An angle-dependent inverse-square term in two dimensions

(a) In polar coordinates in two dimensions, let K = −∇² − 2/r + V(θ)/r² with V = 1 + (1/10) cos θ (ħ²/2m = 1). Decide whether K is bounded below among states odd in θ, and if so enclose its lowest energy E₀ there.
(b) As in (a), with V = 1 + (1/5) cos θ.
(c) As in (a), with V = 1 + (1/2) cos θ.

Bounds are rounded outwards (lower ones down, upper ones up). Gaps and percentages come from the rounded numbers as printed.

(a) Let Λ be the lowest level among states odd in θ of the angular operator H = −d²/dθ² + V. The radial problem has Λ/r², so by Hardy's inequality K is bounded below in this sector if Λ > 0, and not if Λ < 0. Writing ψ = f(θ) sin θ turns H into −Δ + V on f, where Δf = f″ + 2f′ cot θ, with weight sin²θ, and V gains the constant 1. With c = cos θ ∈ [−1, 1] and the constant 1 included, V = c/10 + 2.

For real W(θ), integrating ‖f′ + Wf‖² by parts gives H = A†A + U, with A = d/dθ + W and U = V + div W − W², where div W = W′ + 2W cot θ. As A†A ≥ 0, Λ ≥ inf U, and a number lies under U if the difference can be written with no negative term. With W = a sin θ, U = a²c² + (3a + 1/10)c + 2 − a², and inf U is largest near a = −0.0333. For W = −(1/30) sin θ,
  div W = −c/10 and W² = 1/900 − c²/900
  U = c²/900 + 1799/900
  U − 1799/900 = c²/900 ≥ 0
so Λ ≥ 1799/900 > 1.998888.

Take f = 1 − c/20, so that f′ = (1/20) sin θ. Averaging over the normalized measure, ⟨cⁿ⁺²⟩/⟨cⁿ⟩ = (n + 1)/(n + 4) and odd moments vanish, so ⟨c²⟩ = 1/4. Then
  norm = ⟨c²/400 − c/10 + 1⟩ = 1/1600 + 1 = 1601/1600
  kinetic = ⟨−c²/400 + 1/400⟩ = −1/1600 + 1/400 = 3/1600
  potential = ⟨c³/4000 − c²/200 − c/10 + 2⟩ = −1/800 + 2 = 1599/800
and Λ ≤ (3/1600 + 1599/800)/(1601/1600) = 3201/1601 < 1.999376.

So K is bounded below in this sector. Its Friedrichs extension has E₀ = −4/(1 + 2√Λ)², which increases with Λ: E₀ ≥ −4/(1 + 2√(1799/900))² > −0.273022 and E₀ ≤ −4/(1 + 2√(3201/1601))² < −0.272972.

So −0.273022 ≤ E₀ ≤ −0.272972, a gap of 0.018% of the binding energy. Numerically (uncertified) E₀ ≈ −0.2729939. On the same scale the lower bound misses it by 0.010%, and the upper by 0.0080%.

(b) With c = cos θ ∈ [−1, 1] and the constant 1 included, V = c/5 + 2.

With W = a sin θ, U = a²c² + (3a + 1/5)c + 2 − a², and inf U is largest near a = −0.0665. For W = −(1/15) sin θ,
  div W = −c/5 and W² = 1/225 − c²/225
  U = c²/225 + 449/225
  U − 449/225 = c²/225 ≥ 0
so Λ ≥ 449/225 > 1.995555.

Take f = 1 − c/15, so that f′ = (1/15) sin θ. Averaging over the normalized measure, ⟨cⁿ⁺²⟩/⟨cⁿ⟩ = (n + 1)/(n + 4) and odd moments vanish, so ⟨c²⟩ = 1/4. Then
  norm = ⟨c²/225 − 2c/15 + 1⟩ = 1/900 + 1 = 901/900
  kinetic = ⟨−c²/225 + 1/225⟩ = −1/900 + 1/225 = 1/300
  potential = ⟨c³/1125 − 4c²/225 − c/15 + 2⟩ = −1/225 + 2 = 449/225
and Λ ≤ (1/300 + 449/225)/(901/900) = 1799/901 < 1.996671.

So K is bounded below in this sector. Its Friedrichs extension has E₀ = −4/(1 + 2√Λ)², which increases with Λ: E₀ ≥ −4/(1 + 2√(449/225))² > −0.273359 and E₀ ≤ −4/(1 + 2√(1799/901))² < −0.273245.

So −0.273359 ≤ E₀ ≤ −0.273245, a gap of 0.042% of the binding energy. Numerically (uncertified) E₀ ≈ −0.2732461. On the same scale the lower bound misses it by 0.041%, and the upper by under 0.001%.

(c) With c = cos θ ∈ [−1, 1] and the constant 1 included, V = c/2 + 2.

With W = a sin θ, U = a²c² + (3a + 1/2)c + 2 − a², and inf U is largest near a = −0.165. For W = −(1/6) sin θ,
  div W = −c/2 and W² = 1/36 − c²/36
  U = c²/36 + 71/36
  U − 71/36 = c²/36 ≥ 0
so Λ ≥ 71/36 > 1.972222.

Take f = 1 − c/6, so that f′ = (1/6) sin θ. Averaging over the normalized measure, ⟨cⁿ⁺²⟩/⟨cⁿ⟩ = (n + 1)/(n + 4) and odd moments vanish, so ⟨c²⟩ = 1/4. Then
  norm = ⟨c²/36 − c/3 + 1⟩ = 1/144 + 1 = 145/144
  kinetic = ⟨−c²/36 + 1/36⟩ = −1/144 + 1/36 = 1/48
  potential = ⟨c³/72 − c²/9 − c/6 + 2⟩ = −1/36 + 2 = 71/36
and Λ ≤ (1/48 + 71/36)/(145/144) = 287/145 < 1.979311.

So K is bounded below in this sector. Its Friedrichs extension has E₀ = −4/(1 + 2√Λ)², which increases with Λ: E₀ ≥ −4/(1 + 2√(71/36))² = −4/(1 + √71/3)² > −0.275742 and E₀ ≤ −4/(1 + 2√(287/145))² < −0.275013.

So −0.275742 ≤ E₀ ≤ −0.275013, a gap of 0.27% of the binding energy. Numerically (uncertified) E₀ ≈ −0.2750187. On the same scale the lower bound misses it by 0.26%, and the upper by 0.0021%.